Energy bounds for the spin-3/2 transverse-field Ising chain with Thue–Morse bonds

An infinite chain has spins Sₙ of length 3/2 (ħ = 1). A bond of type A adds −SˣₙSˣₙ₊₁ to H, and one of type B adds −0.5 SˣₙSˣₙ₊₁. Each site adds −2.25 Sᶻₙ. The letters are those of the infinite word that A → AB, B → BA generates. Bound the ground-state energy per site, e.

Bounds are rounded outwards (lower ones down, upper ones up). Gaps come from the printed bounds.

The word begins ABBABAABBAABABBABAABABBA. The letter counts transform by [[1, 1], [1, 1]], with leading eigenvalue 2, so A and B have frequencies 1/2 and 1/2. Counting longer words in the substituted ones gives theirs likewise. Share each term equally among the windows of three spins that hold it. H is the sum of the windows' operators, so e is at least the mean of their lowest levels.

bonds | frequency | operator | lowest level
AA | 1/6 | −0.5 Sˣ₁Sˣ₂ − 0.5 Sˣ₂Sˣ₃ − 0.75 Sᶻ₁ − 0.75 Sᶻ₂ − 0.75 Sᶻ₃ | −3.6670
AB | 1/3 | −0.5 Sˣ₁Sˣ₂ − 0.25 Sˣ₂Sˣ₃ − 0.75 Sᶻ₁ − 0.75 Sᶻ₂ − 0.75 Sᶻ₃ | −3.5249
BA | 1/3 | −0.25 Sˣ₁Sˣ₂ − 0.5 Sˣ₂Sˣ₃ − 0.75 Sᶻ₁ − 0.75 Sᶻ₂ − 0.75 Sᶻ₃ | −3.5249
BB | 1/6 | −0.25 Sˣ₁Sˣ₂ − 0.25 Sˣ₂Sˣ₃ − 0.75 Sᶻ₁ − 0.75 Sᶻ₂ − 0.75 Sᶻ₃ | −3.4269

So e ≥ −3.5323.

On four spins equal shares give −3.5140. Shares may depend on the word, if they still add up along the chain. These optimized and rounded ones do better:

bonds | frequency | operator | lowest level
AAB | 1/6 | −0.3 Sˣ₁Sˣ₂ − 0.6 Sˣ₂Sˣ₃ − 0.2 Sˣ₃Sˣ₄ − 0.3 Sᶻ₁ − Sᶻ₂ − 1.4 Sᶻ₃ − 0.15 Sᶻ₄ | −4.4680
ABA | 1/6 | −0.1 Sˣ₁Sˣ₂ − 0.1 Sˣ₂Sˣ₃ − 0.1 Sˣ₃Sˣ₄ − 0.1 Sᶻ₁ − 0.4 Sᶻ₂ − 0.4 Sᶻ₃ − 0.05 Sᶻ₄ | −1.4643
ABB | 1/6 | −0.1 Sˣ₁Sˣ₂ − 0.2 Sˣ₂Sˣ₃ − 0.1 Sˣ₃Sˣ₄ − 0.1 Sᶻ₁ − 0.4 Sᶻ₂ − Sᶻ₃ − 0.05 Sᶻ₄ | −2.3640
BAA | 1/6 | −0.2 Sˣ₁Sˣ₂ − 0.6 Sˣ₂Sˣ₃ − 0.3 Sˣ₃Sˣ₄ − 0.1 Sᶻ₁ − 1.4 Sᶻ₂ − 1.1 Sᶻ₃ − 0.35 Sᶻ₄ | −4.6030
BAB | 1/6 | −0.2 Sˣ₁Sˣ₂ − 0.8 Sˣ₂Sˣ₃ − 0.2 Sˣ₃Sˣ₄ − 0.1 Sᶻ₁ − 1.6 Sᶻ₂ − 1.7 Sᶻ₃ − 0.15 Sᶻ₄ | −5.4913
BBA | 1/6 | −0.1 Sˣ₁Sˣ₂ − 0.2 Sˣ₂Sˣ₃ − 0.1 Sˣ₃Sˣ₄ − 0.1 Sᶻ₁ − Sᶻ₂ − 0.5 Sᶻ₃ − 0.05 Sᶻ₄ | −2.5109

So e ≥ −3.4836.

From above, cut the chain into blocks in symmetrized ground states, so that cut bonds average to zero. For example, open blocks have ground energies −6.884 for A, −6.782 for B, −13.844 for AAB, −13.818 for ABA, −13.708 for ABB and −13.714 for BAB. Optimized cuts give e ≤ −3.422 for blocks of up to 2 spins, −3.454 for 4, −3.462 for 6 and −3.463 for 8. With up to six, the main blocks are AABAB (31% of the spins), ABAAB (19%) and AABBA (12%). After 10 substitutions A and B become blocks of 1024 and 1024 spins that tile the chain with the frequencies of A and B. On them, matrix-product states of bond dimension 16 have energies of at most −3554.12 and −3554.25, so the mean energy over the mean length gives e ≤ −3.4708.

In the optimized lower bounds below, each window may pass to the next any operator on their common spins, which can beat the shares printed above. A gap is the distance to −3.4708, as a fraction of |e| ≈ 3.4708.

spins | words | equal shares | gap | optimized | gap | time
3 | 4 | −3.5323 | 1.8% | −3.498 | 0.78% | 0.2 s
4 | 6 | −3.5140 | 1.2% | −3.4786 | 0.22% | 21 s

Hence −3.4786 ≤ e ≤ −3.4708. The lower bound comes from the optimized windows of four spins in this table, by a separate certificate that is not printed.